Ising model on the stacked kagome lattice, with J₁, J₁′, W and h

The infinite stacked kagome lattice consists of the integer points (x, y, z) with x and y not both even, with metric R² = x² + xy + y² + z². Each site has a spin σ = ±1, and H = Σ J σᵢσⱼ + Σ W σᵢσⱼσₖ − Σ h σᵢ, counting each pair once, with couplings labelled by symmetry class. W acts on every image of the equilateral triangle (1,0,0), (0,1,0), (1,1,0) (2/3 per site).

class | R² | example | pairs per site
1 | 1 | (1,0,0) to (0,1,0), Δz = 0 | 2
1′ | 1 | (1,0,0) to (1,0,1), Δz = ±1 | 1

Bound the ground-state energy per site, E₀, for (J₁, J₁′, W, h) = (6, 1, −1, 1), (4, −4, −1, 1) and (2, −1, 1, 7).

With spatial averages M = ⟨σ⟩, C = ⟨σᵢσⱼ⟩ and T = ⟨σᵢσⱼσₖ⟩, the energy per site is E = 2J₁C₁ + J₁′C₁′ + (2/3)WT − hM. An inequality that holds in every state of a small cluster can be averaged over all the cluster's symmetry images. That makes it a linear constraint on these moments in any configuration, periodic or not. Below, a, b, c, … are the values on a cluster's sites, in order, and brackets give the classes of their pairs. Each step adds a constraint that the last optimum violates, and minimizes E again. The steps were picked from a wider search, with the final certificate known.

For (6, 1, −1, 1), E = −M + 12C₁ + C₁′ − (2/3)T. Term by term, E ≥ −44/3 at the moments (M, C₁, C₁′, T) = (1, −1, −1, 1).
On the pair a (1,0,0), b (1,0,1) [in class 1′], L₁ = ⟨(1−a)(1−b)⟩ = 1 − 2M + C₁′ ≥ 0. It was −2 at the last optimum; now linear programming gives E ≥ −41/3 at (0, −1, −1, 1).
On the equilateral triangle a (1,0,0), b (0,1,0), c (1,1,0) [all pairs in class 1], ⟨(a+b+c)²⟩ = 3 + 6C₁ ≥ 1, as the sum is odd, so L₂ = 1 + 3C₁ ≥ 0. It was −2; now E ≥ −17/3 at (0, −1/3, −1, 1).
On (1,0,0), (0,1,0), (1,1,0) [all pairs in class 1; abc in T], L₃ = ⟨(1−a)(1−b)(1−c)⟩ = 1 − 3M + 3C₁ − T ≥ 0. It was −1; now E ≥ −16/3 at (−1/3, −1/3, −1, 1).
On the sites of L₁, L₄ = ⟨(1+a)(1+b)⟩ = 1 + 2M + C₁′ ≥ 0. It was −2/3; now E ≥ −5 at (0, −1/3, −1, 0).
The certificate is E + 5 = (10/3)L₂ + (2/3)L₃ + (1/2)L₄ + (1/2)(1 + C₁′), in which no term is negative. From above, a search of periodic cells suggests σ = −1 only where x + z ≡ 0 mod 2 (6-site cell). Per cell 8 of 12 and 6 of 6 pairs are antiparallel, which matches the optimum, so E₀ = −5.
Relative to the ordering energy (a uniformly random configuration’s energy minus this one’s), 5, the gap went 193%, 173%, 13%, 6.7%, 0, and dropping one constraint reopens it to 127% (L₂), 13% (L₃) or 6.7% (L₄). For general couplings the multipliers are (2J₁ + 2W)/3 on L₂, −2W/3 on L₃, (−2W − h)/2 on L₄ and (2J₁′ + 2W + h)/2 on (1 + C₁′). Varying J₁′ alone, the proof holds for J₁′ ≥ 1/2. Below 1/2 the structure is beaten by σ = +1 only at (0,1,0), (1,1,1), with periods (2,0,0), (0,2,0), (0,0,2) (6-site cell), with moments (−1/3, −1/3, −1/3, 1).

For (4, −4, −1, 1), E = −M + 8C₁ − 4C₁′ − (2/3)T. With L₁ to L₄, E ≥ −7 at (−1/3, −1/3, 1, 1).
The certificate is E + 7 = (7/3)L₂ + (1/3)L₃ + 4(1 − C₁′) + (1/3)(1 − T). Take σ = +1 only where x + y ≡ 0 mod 2 (3-site cell). Per cell 4 of 6 and 0 of 3 pairs are antiparallel, which matches the optimum, so E₀ = −7.
Relative to the ordering energy, 7, dropping one constraint reopens the gap to 67% (L₂) or 19% (L₃). As M = −1/3 + (1/3)L₂ − (1/3)L₃ + (1/3)(1 − T), any configuration within ε of E₀ has −1/3 − ε ≤ M ≤ −1/3 + ε.

For (2, −1, 1, 7), E = −7M + 4C₁ − C₁′ + (2/3)T. With L₁ to L₄, E ≥ −22/3 at (1, 1/3, 1, −1).
On (1,0,0), (0,1,0) [in class 1], L₅ = ⟨(1−a)(1−b)⟩ = 1 − 2M + C₁ ≥ 0. It was −2/3; now E ≥ −16/3 at (1/3, −1/3, 1, −1).
The certificate is E + 16/3 = (1/6)L₂ + (7/2)L₅ + (1 − C₁′) + (2/3)(1 + T). Take σ = −1 only where x ≡ 0 mod 2 (3-site cell). Per cell 4 of 6 and 0 of 3 pairs are antiparallel, which matches the optimum, so E₀ = −16/3.
Relative to the ordering energy, 16/3, the gap went 38%, 0, and dropping one constraint reopens it to 38% (L₅). Dropping just L₂ costs nothing. For general couplings the multipliers are (4J₁ − h)/6 on L₂, h/2 on L₅, −J₁′ on (1 − C₁′) and 2W/3 on (1 + T). Varying h alone, the proof holds for 0 ≤ h ≤ 8.

The searches whose results were kept took 0.6 s.